Weighted cluster bounds for the t–J model on the simple cubic lattice at n = 1/2

Spin-½ electrons move on an infinite three-dimensional lattice, and the operators c are projected so that no site is doubly occupied. The bond vectors, in the lattice basis, are (1,0,0), (0,1,0), (0,0,1). Each site has six bonds.

  H = Σ_bonds [−t T_ij + J(S_i·S_j − (1/4) n_i n_j)],

with T_ij = Σ_σ (c†_iσ c_jσ + h.c.), n_i = n_i↑ + n_i↓ and S_i the spin at i. Here t = 1 and J = 0.3. There are n = 1/2 electrons per site, and e is the ground-state energy per site. How well do clusters of 2 to 10 sites bound e from below?

Bounds are rounded outwards (lower ones down, upper ones up), and a tiny safety margin can shift even round values. Unless stated otherwise, gaps and percentages come from the printed numbers.

Single bonds. First write H as a sum of two-site operators h.
  3 per cell: h = −T_12 + 0.3 S_1·S_2 − 0.075 n_1 n_2. With N = 0 to 2 electrons the lowest levels are 0, −1 and −0.3.
A bond holds N = 1 on average, and that level lies on the levels' lower convex hull, so e ≥ 3 × [−1] = −3.0000.

Upper bounds come from trial states. Uncorrelated sites, filled at random, have energy −0.05625. A Fermi sea with one fixed spin direction on each site (a net spin of 0.25 per site) gives e ≤ −1.0014. Separate rods holding 2/3 of the bonds, in matrix-product states of bond dimension 50, give e ≤ −0.9256. A gap is the distance from a lower bound to −1.0014, relative to the energy −0.05625 + 1.0014 ≈ 0.9452 gained over the uncorrelated sites.

Anderson's clusters. Averaging a ground state over the lattice's symmetries keeps its energy and gives equivalent terms equal means. So if a cluster operator h has the same total coefficient, for each type of term, as one cell of H − μ Σ n_i, then e − 0.5μ = ⟨h⟩, which is at least the lowest level λ of h over all sectors of particle number and Sᶻ. Each bound has its own best μ, and a cluster's means refer to a mixture of the lowest states of h with the right density. The table gives the lower bound on e when each total is shared equally, and when the shares are optimized. Sites are named by position, so 100 is the site at (1,0,0).
row | sites | shape | bonds | largest sector | equal weights | optimized | gap | seconds
(a) | 000 001 010 | path | 2 | 6 | −2.2398 | −2.2369 | 131% | <0.1
(b) | 000 001 010 011 | 4-ring | 4 | 12 | −2.2369 | −2.2369 | 131% | <0.1
(c) | 000 001 010 100 | star | 3 | 12 | −2.1557 | −2.1501 | 122% | <0.1
(d) | 000 001 010 011 100 | 4-ring, one dangling site | 5 | 30 | −2.0136 | −1.9631 | 102% | <0.1
(e) | 001 010 011 012 021 | star | 4 | 30 | −1.8844 | −1.8796 | 93% | <0.1
(f) | 000 001 010 011 100 101 | two 4-rings | 7 | 90 | −1.9159 | −1.7970 | 84% | <0.1
(g) | 001 010 011 012 021 111 | star | 5 | 90 | −1.7002 | −1.6961 | 73% | <0.1
(h) | 000 001 010 011 100 101 110 | three 4-rings | 9 | 210 | −1.7280 | −1.7010 | 74% | 0.2
(i) | 011 101 110 111 112 121 211 | star | 6 | 210 | −1.5629 | −1.5592 | 59% | 0.2
(j) | 000 001 010 011 100 101 110 111 | six 4-rings | 12 | 560 | −1.5938 | −1.5938 | 63% | 0.2
(k) | 011 012 101 110 111 112 121 211 | 4-ring, four dangling sites | 8 | 560 | −1.7325 | −1.5580 | 59% | 0.9
(l) | 000 001 002 010 011 100 101 110 111 | six 4-rings, one dangling site | 13 | 1680 | −1.5905 | −1.5579 | 59% | 1
(m) | 010 011 012 101 110 111 112 121 211 | two 4-rings, three dangling sites | 10 | 1680 | −1.7133 | −1.5533 | 58% | 3
(n) | 000 001 002 010 011 012 100 101 110 111 | seven 4-rings | 15 | 4200 | −1.6217 | −1.5420 | 57% | 4
(o) | 010 011 012 021 101 110 111 112 121 211 | three 4-rings, two dangling sites | 12 | 4200 | −1.6971 | −1.5245 | 55% | 6
With equal weights (f), (h), (j), (k), (l), (m), (n) and (o) each lose to some smaller cluster. Optimized, (i) with 7 sites beats every equal-weight row. At equal size, optimized (c) beats (b), (e) beats (d), (g) beats (f), (i) beats (h), (k) beats (j), (m) beats (l) and (o) beats (n) despite having fewer bonds.

Number the sites as listed, from 1. Row (a) has bonds 12 13. Its optimized weights, at μ = −0.9, round to
  h = −3(T_12 + T_13)/2 + 0.9(S_1·S_2 + S_1·S_3)/2 − 0.225(n_1 n_2 + n_1 n_3)/2 + 0.45 n_1 + 0.45(n_2 + n_3)/2.
With 0, 1, 2, … electrons the lowest levels are about 0.00, −1.787, −1.787, 0.22. The proved minimum gives e ≥ −1.7869 − 0.9 × 0.5 = −2.2369.

Row (f) has bonds 12 13 15 24 26 34 56. Its optimized weights, at μ = −0.12, round to
  h = −0.57 T_12 − 1.87(T_13 + T_15 + T_24 + T_26)/4 − 0.56(T_34 + T_56)/2 − 0.28 S_1·S_2 + 1.18(S_1·S_3 + S_1·S_5 + S_2·S_4 + S_2·S_6)/4 + 0.135 n_1 n_2 + 0.22(n_1 n_3 + n_1 n_5 + n_2 n_4 + n_2 n_6)/4 − 0.58(n_3 n_4 + n_5 n_6)/2 − 0.37(n_1 + n_2)/2 + 0.49(n_3 + n_4 + n_5 + n_6)/4.
The levels are about 0.00, −1.18, −1.736, −1.737, −1.738, −1.43, −0.72. The proved minimum gives e ≥ −1.7383 − 0.12 × 0.5 = −1.7983. A separate certificate, not shown, has less rounded coefficients, and its own minimum over all particle numbers gives −1.7970.

Row (g) has bonds 13 23 34 35 36. Its optimized weights, at μ = 0.32, round to
  h = −3(T_13 + T_23 + T_34 + T_35 + T_36)/5 + 0.9(S_1·S_3 + S_2·S_3 + S_3·S_4 + S_3·S_5 + S_3·S_6)/5 − 0.225(n_1 n_3 + n_2 n_3 + n_3 n_4 + n_3 n_5 + n_3 n_6)/5 − 0.46(n_1 + n_2 + n_4 + n_5 + n_6)/5 + 0.14 n_3.
The levels are about 0.00, −1.32, −1.855, −1.853, −1.857, −1.833, −0.86. The proved minimum gives e ≥ −1.8569 + 0.32 × 0.5 = −1.6969. A separate certificate with less rounded coefficients gives −1.6961.

Row (m) has bonds 12 15 23 26 37 46 56 67 68 69. In its certificate, at μ = 0.2, h is the sum over rows of the coefficient times the average of the operators.
operators | equal share | mean at equal shares (uncertified) | optimized coefficient, rounded
T_ij, total −3:
  T_12, T_23 | 1/5 | 0.55 | −0.09
  T_15, T_37 | 1/5 | 0.75 | −0.05
  T_26 | 1/10 | 0.35 | −0.51
  T_46, T_68, T_69 | 3/10 | 0.56 | −1.4
  T_56, T_67 | 1/5 | 0.37 | −0.95
S_i·S_j, total 0.9:
  S_1·S_2, S_2·S_3 | 1/5 | −0.08 | 0.08
  S_1·S_5, S_3·S_7 | 1/5 | −0.07 | 0.05
  S_2·S_6 | 1/10 | −0.03 | 0.23
  S_4·S_6, S_6·S_8, S_6·S_9 | 3/10 | −0.09 | 0.22
  S_5·S_6, S_6·S_7 | 1/5 | −0.03 | 0.32
n_i n_j, total −0.225:
  n_1 n_2, n_2 n_3 | 1/5 | 0.22 | −0.07
  n_1 n_5, n_3 n_7 | 1/5 | 0.15 | −0.025
  n_2 n_6 | 1/10 | 0.27 | −0.05
  n_4 n_6, n_6 n_8, n_6 n_9 | 3/10 | 0.17 | −0.04
  n_5 n_6, n_6 n_7 | 1/5 | 0.26 | −0.04
n_i, total −0.2:
  n_1, n_3 | 2/9 | 0.53 | 0.06
  n_2 | 1/9 | 0.55 | 0.02
  n_4, n_8, n_9 | 1/3 | 0.43 | −0.23
  n_5, n_7 | 2/9 | 0.54 | −0.13
  n_6 | 1/9 | 0.53 | 0.08
The levels are about 0.00, −1.16, −1.616, −1.637, −1.653, −1.654, −1.654, −1.648, −1.610, −0.74. The proved minimum gives e ≥ −1.6543 + 0.2 × 0.5 = −1.5543. A separate certificate with less rounded coefficients gives −1.5533. Equal weights let ⟨T_15⟩ exceed ⟨T_26⟩ by 0.40, and the optimum brings both to about 0.48.

Reweighting (m) gains 0.1600, or 22% of its gap at equal weights. By the unrounded bounds of separate runs, reweighting only T_ij gives 75% of that gain, only n_i n_j gives 20%, only S_i·S_j gives 12% and only n_i gives 10%. Reweighting all but T_ij gives 66%, all but n_i n_j gives over 99%, all but S_i·S_j gives 97% and all but n_i gives 92%.

The gap 0.5519 of (m) splits among the terms of H by the difference of their uncertified means:
term | coefficient per site | mean in the bound | in the best trial state | part of the gap
T_ij | −3 | 0.4842 | 0.3338 | 0.451
S_i·S_j | 0.9 | −0.0596 | 0.0555 | 0.104
n_i n_j | −0.225 | 0.2090 | 0.2221 | −0.003

Result: −1.5245 ≤ e ≤ −1.0014, a gap of 55%. The lower bound comes from row (o), by a separate certificate that is not shown.